Casimir bounds for spins 1 on an 11-site fragment of the body-centred cubic lattice

All 11 sites have spin s = 1. H = Σ J Sᵢ·Sⱼ over 14 bonds:
J = 1 on 1–2, 2–5, 2–6, 3–5, 3–6, 4–7, 5–8, 6–8, 7–9, 7–10, 8–9, 8–10, 9–11, 10–11
Bound E₀, the lowest of its 177,147 energies, by splitting H into solvable pieces.

Bounds are rounded outwards (lower ones down, upper ones up). Gaps, the slack and its shares come from the printed numbers.

If H is a sum of pieces, E₀ is at least the sum of their lowest eigenvalues. S(A) sums the spins on the sites A, so S(A)² = Σ s(s+1) + 2Σ Sᵢ·Sⱼ. Two such spins of sizes a and b, coupled to c (written a ⊗ b → c), have S(A)·S(B) = [c(c+1) − a(a+1) − b(b+1)]/2. Images are under the 8 symmetries generated by (9 10), (5 6) and (1 4)(2 7)(3 11)(5 9)(6 10).

Minimizing each bond, E₀ ≥ −14×1×(1 + 1) = −28. That would need S₈·S(5,6,9,10) = −4×2 = −8, below its minimum −5.

A star is a site with some of its neighbours. A linear program shares the couplings among stars:
  S₈·S(5,6,9,10) ≥ −1×(4 + 1) = −5
  S₂·S(1,5,6) ≥ −1×(3 + 1) = −4; likewise S₇·S(4,9,10)
  S₃·S(5,6) ≥ −1×(2 + 1) = −3; likewise S₁₁·S(9,10)
So E₀ ≥ −5 − 2×4 − 2×3 = −19. Bicliques such as S(5,6)·S(2,3,8) gain nothing.

Any state's mean energy bounds E₀ from above. A collinear state with 2, 3, 7, 8, 11 down satisfies every bond and gives −14×1 = −14. In a coupled state Sᵢ acts as gᵢS(A) (projection theorem), with g = 1 at first. Joining A to B adds the energy K times the product S(A)·S(B), where K = Σ J gᵢgⱼ over the bonds between them:
  Align S(1,5,6) to 3: g = 1/3.
  Align S(2,3) to 2: g = 1/2.
  Align S(4,9,10) to 3: g = 1/3.
  Align S(7,11) to 2: g = 1/2.
  S(1,5,6) with S(2,3), 3 ⊗ 2 → 1: product (2 − 12 − 6)/2 = −8, K = 5×1×(1/3)×(1/2) = 5/6, energy −20/3; g scales by (12 − 8)/2 = 2 and −1.
  S(4,9,10) with S(7,11), 3 ⊗ 2 → 1: product (2 − 12 − 6)/2 = −8, K = 5×1×(1/3)×(1/2) = 5/6, energy −20/3; g scales by (12 − 8)/2 = 2 and −1.
  S(1,2,3,5,6) with S(4,7,9,10,11), 1 ⊗ 1 → 2: product (6 − 2 − 2)/2 = 1, K = 0, energy 0; g scales by 1/2 and 1/2.
  S(1…7,9,10,11) with S₈, 2 ⊗ 1 → 1: product (2 − 6 − 2)/2 = −3, K = 4×1×(1/3) = 4/3, energy −4.
So E₀ ≤ −2×20/3 − 4 = −52/3, with S = 1.

method | certified E₀ | relative gap to −18.048
14 bonds | ≥ −28.000 | 55%
+ 37 stars | ≥ −19.000 | 5.3%
+ 8 bicliques | ≥ −19.000 | 5.3%
+ mixtures of S(A)², S(B)², S(A)·S(B) on pairs, ≤ 6 connected sites, stars or bicliques (<0.1 s) | ≥ −19.000 | 5.3%
SDP, ⟨O†O⟩ ≥ 0 for O linear in the spins (21 moments, <0.1 s) | ≥ −28.001 | 55%
SDP, O quadratic (442 moments, 0.3 s) | ≥ −18.158 | 0.61%
collinear | ≤ −14.000 | 22%
coupled | ≤ −17.333 | 4.0%
matrix-product state (51 multiplets kept, S = 1, 1 s) | ≤ −18.048 | 0

Uncertified ⟨Sᵢ·Sⱼ⟩, averaged over images, in the matrix-product state (coupled state in brackets): −1.470 (−1.333) on 1–2, −1.198 (−1.333) on 2–5, −1.416 (−1.333) on 3–5, −1.164 (−1.000) on 5–8. The last split's slack, −18.048 + 19 = 0.952, divides among its pieces by how far their means in that state (from unrounded correlations) exceed their minima:
piece | mean | minimum | share with images
S₈·S(5,6,9,10) | −4.654 | −5 | 36%
S₃·S(5,6) | −2.831 | −3 | 36%
S₂·S(1,5,6) | −3.866 | −4 | 28%